Lower bounds from smaller clusters, for charges (−1, −1, +2, −1) of masses (1.5, 1.5, 1, 1) in a plane

Four point charges move in a continuous plane, with H = Σ pᵢ²/2mᵢ + Σᵢ<ⱼ qᵢqⱼ/rᵢⱼ and ħ = 1. Particles 1 to 4 have charges −1, −1, +2, −1 and masses 1.5, 1.5, 1, 1. E is the bottom of the spectrum, at zero total momentum, with identical particles symmetric in space. Labels such as 13 name groups of particles. Bound E by splitting H.

Bounds are rounded outwards (lower ones down, upper ones up), with each ν in the sums over pairs rounded down. Gaps, and percentages of them, come from the printed numbers.

If H is split into pieces, E is at least the sum of their ground energies. An attraction −g/r with kinetic energy νk²/2, where the momentum k is conjugate to the separation, has the ground energy −2g²/ν. An isolated pair has ν = 1/mᵢ + 1/mⱼ:
attracting pairs | g | ν | energy alone
13, 23 | 2 | 5/3 | −4.8
34 | 2 | 2 | −4

Drop the repulsions (12, 14, 24) and divide each particle's kinetic energy equally among its attractions. Rounded down, the pairs get ν₁₃ = ν₂₃ = 1; ν₃₄ = 4/3, so E ≥ −2[2 × 4/1 + 4/(4/3)] = −22.000. Better, particle 3 gives 0.44 to 13, 0.45 to 23 and 0.11 to 34. Then ν₁₃ = 1.106; ν₂₃ = 1.116; ν₃₄ = 1.11, and E ≥ −2[4/1.106 + 4/1.116 + 4/1.11] ≥ −21.609.

At zero total momentum p₁ can be eliminated, and any combination Σcₙpₙ with cⱼ − cᵢ = 1 (and c₁ = 0) is conjugate to the separation of i and j. A semidefinite program picks
k₁₃ = 0.68p₂ + p₃ + 0.68p₄, ν₁₃ = 1.425
k₂₃ = −0.68p₂ + 0.32p₃ − 0.01p₄, ν₂₃ = 1.425
k₃₄ = −0.23p₃ + 0.77p₄, ν₃₄ = 1.692
To three decimals, Σνk² is 1.318p₂² + 1.66p₃² + 1.662p₄² + 1.318p₂·p₃ + 1.337p₂·p₄ + 1.33p₃·p₄, and twice the kinetic energy is 1.333p₂² + 1.667p₃² + 1.667p₄² + 1.333p₂·p₃ + 1.333p₂·p₄ + 1.333p₃·p₄. Unrounded, the latter minus the former is positive semidefinite. So E ≥ −2[2 × 4/1.425 + 4/1.692] ≥ −15.957.

A triple can also keep part of a repulsion. Each takes a positive part of the kinetic form, which fixes its three ν (rounded here, with their shares of the isolated values; the rest of each is spent in triples that lack that pair). Its energy is at least inf (hφ)/φ for its Hamiltonian h and any φ > 0 (Barta). Here log φ is a polynomial of 255 terms in compactified distances, and Bernstein expansions verify the infimum. With optimized shares:
123: potential −1.12/r₁₃ − 1.12/r₂₃ + 1/r₁₂, with ν₁₃ = 0.9057 (54%), ν₂₃ = 0.9057 (54%), ν₁₂ = 0.4592 (34%). Its pair 13 alone would have −2.770, and the triple is above −3.4166.
134 (and likewise 234): potential −0.88/r₁₃ − 1/r₃₄ + 1/r₁₄, with ν₁₃ = 0.7215 (43%), ν₃₄ = 0.9611 (48%), ν₁₄ = 0.5180 (31%). Its pair 13 alone would have −2.147, and the triple is above −2.3705.
So E ≥ −3.4166 − 2 × 2.3705 ≥ −8.158.

From above, 200 correlated Gaussians give E ≤ −7.576, in ball arithmetic. Relative to that energy:
pieces | E ≥ | gap | seconds
pairs, equal shares | −22.000 | 190% | –
pairs, tuned shares | −21.609 | 185% | –
pairs, mixed momenta | −15.957 | 111% | 0.02
triples | −8.158 | 7.7% | 110
Thus −8.158 ≤ E ≤ −7.576, from the row for triples. Triples close 93% of the gap that pairs leave.

The rest is uncertified. The triples' own trial energies add up to −8.064, so up to about 16% of their gap comes from bounding them, and the rest from the splitting. With the repulsions dropped, the best triples would give about −15.5. In the Gaussian state the repulsion is 2.09 (12) and 2.80 (14, 24), or 58% of the pairs' gap of 8.381. Each triple's mean in that state exceeds its bound. The last column is the loss, relative to |E|, of the best splitting without that triple and its copies.
triple | mean | excess, over all copies | loss without it
123 | −3.2298 | 0.1868 | 35%
134 (×2) | −2.1733 | 0.3944 | 57%

The relaxations' optimal ⟨1/r⟩, beside the Gaussian state's:
pairs | coupling | pairs' optimum | triples' optimum | Gaussians
12 | +1 | dropped | 1.8 | 2.09
13, 23 | −2 | 5.61 | 3.8 | 3.89
14, 24 | +1 | dropped | 1.3 | 1.40
34 | −2 | 4.73 | 2.6 | 2.25